Diamagnetism and the Landau bound combined

(a) A particle in the plane has H = Π² + V, where Π = p − A and ħ = 2m = 1. The field curl A is B = 4, and V = 3r⁴ − 4r². Enclose its lowest energy E₀ over all angular momenta.
(b) As in (a), with V = 4r⁴ − 4r².

Bounds are rounded outwards (lower ones down, upper ones up). Gaps and percentages come from the rounded numbers as printed.

(a) As [Π₁, Π₂] = iB, Π² − B is a square. By the diamagnetic inequality also Π² ≥ div W − W² for any radial field W, with div W = W′ + W/r. Mixing them in shares θ and 1 − θ gives H ≥ U = V + θB + (1 − θ)(div W − W²).

θ = 1 has U = 3r⁴ − 4r² + 4, and
  U − 8/3 = 3r⁴ − 4r² + 4/3 = 3(r² − 2/3)² ≥ 0
so E₀ ≥ 8/3 > 2.66.

θ = 0 with W = 6r²/5 + 1/10 has
  U = 3r⁴ − 4r² + (−36r⁴/25 − 6r²/25 + 18r/5 − 1/100 + 1/(10r)) = 39r⁴/25 − 106r²/25 + 18r/5 − 1/100 + 1/(10r)
  r(U − 7/8) = 39r⁵/25 − 106r³/25 + 18r²/5 − 177r/200 + 1/10 = (r − 5/6)²[(1089/640)(r − 16/55)² + 39r³/25 + 115r²/128] + r²/2250 + 17r/400 ≥ 0
so E₀ ≥ 7/8 > 0.87.

θ = 9/10 with W = 5r² − 5r/2 has
  U = 3r⁴ − 4r² + (9/10)·4 + (1/10)(−25r⁴ + 25r³ − 25r²/4 + 15r − 5) = r⁴/2 + 5r³/2 − 37r²/8 + 3r/2 + 31/10
  U − 141/50 = r⁴/2 + 5r³/2 − 37r²/8 + 3r/2 + 7/25 = (r − 4/5)²(r²/2 + 33r/10 + 41/1200) + (361/1200)(r − 88/95)² ≥ 0
so E₀ ≥ 141/50 = 2.82.

Upper bound. Take A azimuthal, of size 2r. Radial states see the potential 3r⁴. The state ψ = e^(−ar²/2) has ⟨rⁿ⁺²⟩/⟨rⁿ⟩ = (n + 2)/(2a), and kinetic energy a. So ⟨H⟩ = a + 6/a², which has a minimum near a = 2.29, and a = 5/2 gives E₀ ≤ 5/2 + 24/25 = 173/50 = 3.46.

So 2.82 ≤ E₀ ≤ 3.46, a gap of 16% of ⟨Π²⟩ (4.06). Numerically (uncertified) E₀ ≈ 3.382. On the same scale the lower bounds 2.66, 0.87 and 2.82 miss it by 18%, 62% and 14%, and the upper by 1.9%.

(b) θ = 1 has U = 4r⁴ − 4r² + 4, and
  U − 3 = 4r⁴ − 4r² + 1 = 4(r² − 1/2)² ≥ 0
so E₀ ≥ 3.

θ = 0 with W = 5r²/3 + 1/6 has
  U = 4r⁴ − 4r² + (−25r⁴/9 − 5r²/9 + 5r − 1/36 + 1/(6r)) = 11r⁴/9 − 41r²/9 + 5r − 1/36 + 1/(6r)
  r(U − 3/2) = 11r⁵/9 − 41r³/9 + 5r² − 55r/36 + 1/6 = (r − 1)²[(r − 1/4)²(11r/9 + 8/3) + 7r²/18 + r/16] + 11r³/36 ≥ 0
so E₀ ≥ 3/2 = 1.5.

θ = 9/10 with W = 6r² − 2r has
  U = 4r⁴ − 4r² + (9/10)·4 + (1/10)(−36r⁴ + 24r³ − 4r² + 18r − 4) = 2r⁴/5 + 12r³/5 − 22r²/5 + 9r/5 + 16/5
  U − 16/5 = 2r⁴/5 + 12r³/5 − 22r²/5 + 9r/5 = r(r − 2/3)²(2r/5 + 83/105) + (15/7)r(r − 37/45)² ≥ 0
so E₀ ≥ 16/5 = 3.2.

Upper bound. Take A azimuthal, of size 2r. Radial states see the potential 4r⁴. Take ψ = (1 + 3r²/2)φ with φ = e^(−2r²), so that ψ′/φ = −6r³ − r. Averaging over the normalized φ², ⟨rⁿ⁺²⟩/⟨rⁿ⟩ = (n + 2)/8, so ⟨r²⟩ = 1/4, ⟨r⁴⟩ = 1/8, ⟨r⁶⟩ = 3/32 and ⟨r⁸⟩ = 3/32. Then
  norm = ⟨9r⁴/4 + 3r² + 1⟩ = 9/32 + 3/4 + 1 = 65/32
  kinetic = ⟨36r⁶ + 12r⁴ + r²⟩ = 27/8 + 3/2 + 1/4 = 41/8
  potential = ⟨9r⁸ + 12r⁶ + 4r⁴⟩ = 27/32 + 9/8 + 1/2 = 79/32
and E₀ ≤ (41/8 + 79/32)/(65/32) = 243/65 < 3.739.

So 3.200 ≤ E₀ ≤ 3.739, a gap of 13% of ⟨Π²⟩ (4.12). Numerically (uncertified) E₀ ≈ 3.7222. On the same scale the lower bounds 3.000, 1.500 and 3.200 miss it by 18%, 54% and 13%, and the upper by 0.41%.